Bound states of a network with five attractive vertices and three leads

The wires are AB, CE, DF, EJ, GH, GI, HJ, IK, KL of length 1; AC, BD, FG of length 2. Half-infinite leads start at D (two of them) and G. A continuous ψ has the energy ∫ψ′² + Σαψ(vertex)², with α = −1 at C and L; α = −1/2 at F, H and K; α = 0 at G; α = 1 at B, D and E; α = 3 at A, I and J. Count the levels λ = −κ² below the continuum, and bound them.

Bounds on λ and κ are rounded outwards (lower ones down, upper ones up), and for the supersolution κ coth κℓ is rounded down and κ/sinh κℓ up. Percentages and factors come from the printed bounds, and are rounded up.

For given vertex values, named after the vertices, the least energy is approached with ψ linear on the wires and nearly constant on the leads:

9A²/2 + 5B²/2 + C²/2 + 5D²/2 + 3E² + F² + 5G²/2 + 3H²/2 + 5I² + 5J² + 3K²/2 − 2AB − AC − BD − 2CE − 2DF − 2EJ − FG − 2GH − 2GI − 2HJ − 2IK − 2KL
= (9/2)(A − 2B/9 − C/9)² + (41/18)(B − 2C/41 − 9D/41)² + (18/41)(C − D/18 − 41E/18)² + (43/18)(D − E/43 − 18F/43)² + (31/43)(E − F/31 − 43J/31)² + (18/31)(F − 31G/36 − J/18)² + (3/2)(H − 2G/3 − 2J/3)² + (53/18)(J − 25G/106)² + (197/159)(G − 159I/197)² + (826/197)(I − 197K/826)² + (521/413)(K − 413L/521)² − (413/521)L².

With one negative square, there is exactly one negative level.

Cutting every wire at its midpoint lowers all levels, and forcing ψ = 0 at a vertex's neighbours raises the lowest. Either way, each attractive vertex is left at the centre of a star, whose κ solves one equation.

vertex | cut star | pinned star
C | κ[tanh(κ/2) + tanh(κ)] = 1, κ ≤ 0.888 | unbound: Σ1/ℓ = 3/2 ≥ 1
F | κ[tanh(κ/2) + tanh(κ)] = 1/2, κ ≤ 0.602 | unbound: Σ1/ℓ = 3/2 ≥ 1/2
H, K | κ[2 tanh(κ/2)] = 1/2, κ ≤ 0.723 | unbound: Σ1/ℓ = 2 ≥ 1/2
L | κ[tanh(κ/2)] = 1, κ ≤ 1.544 | unbound: Σ1/ℓ = 1 ≥ 1

So λ₁ ≥ −2.39. No pinned star binds, though the network does.

For given vertex values, the least energy plus κ²∫ψ² is a quadratic form. Its matrix Q has the diagonal α + κ×(leads) + Σκ coth κℓ and the off-diagonals −κ/sinh κℓ. At κ = 1.05, (κ coth κℓ, κ/sinh κℓ) is (1.343, 0.838) for ℓ = 1; (1.081, 0.262) for ℓ = 2. Rounded down and applied to (1, 1, 1, 1, 1, 1, 2, 2, 7, 1, 45, 110), Q gives

A: 5.424×1 − 0.838×1 − 0.262×1 = 4.324
B: 3.424×1 − 0.838×1 − 0.262×1 = 2.324
C: 1.424×1 − 0.262×1 − 0.838×1 = 0.324
D: 5.524×1 − 0.262×1 − 0.838×1 = 4.424
E: 3.686×1 − 0.838×(1 + 1) = 2.01
F: 1.924×1 − 0.838×1 − 0.262×2 = 0.562
G: 4.817×2 − 0.262×1 − 0.838×(2 + 7) = 1.83
H: 2.186×2 − 0.838×(2 + 1) = 1.858
I: 5.686×7 − 0.838×(2 + 45) = 0.416
J: 5.686×1 − 0.838×(1 + 2) = 3.172
K: 2.186×45 − 0.838×(7 + 110) = 0.324
L: 0.343×110 − 0.838×45 = 0.02

Such a positive vector with no negative row (a supersolution) makes Q positive semidefinite, so λ₁ ≥ −1.1025. In general Q has one negative pivot for each level below −κ². Take the pivots from A to L.

At κ = 1.048 they are 5.42, 3.29, 1.41, 5.50, 3.19, 1.79, 4.77, 2.04, 5.53, 5.12, 2.06, 0.00039, and at 1.047 the negative one is L's −0.00067, so −1.0984 ≤ λ₁ ≤ −1.0962.

Against that upper bound, κ² of the deepest cut star overstates the binding energy by at most a factor of 2.2, and the supersolution, with κ set just above the numerical ground state's, overstates it by at most 0.58%.

With R the inverse of the zero-energy form's matrix, changing one α by −1/Rᵥᵥ makes that form singular, and a level passes through zero.

vertex | α | Rᵥᵥ | the count becomes
A | 3 | 375/826 | 2 for α < 299/375 ≈ 0.797
B | 1 | 0.5239 | 2 for α < about −0.909
C | −1 | 13.57 | 2 for α < about −1.07
D | 1 | 405/472 | 2 for α < −67/405 ≈ −0.165
E | 1 | 2.166 | 2 for α < about 0.538
F | −1/2 | 2.459 | 2 for α < about −0.907
G | 0 | 795/826 | 2 for α < −826/795 ≈ −1.04
H | −1/2 | 1.471 | 2 for α < about −1.18
I | 3 | 197/826 | 2 for α < −235/197 ≈ −1.19
J | 3 | 0.3932 | 2 for α < about 0.457
K | −1/2 | 0 | 1 for every α
L | −1 | −521/413 | 0 for α ≥ −108/521 ≈ −0.207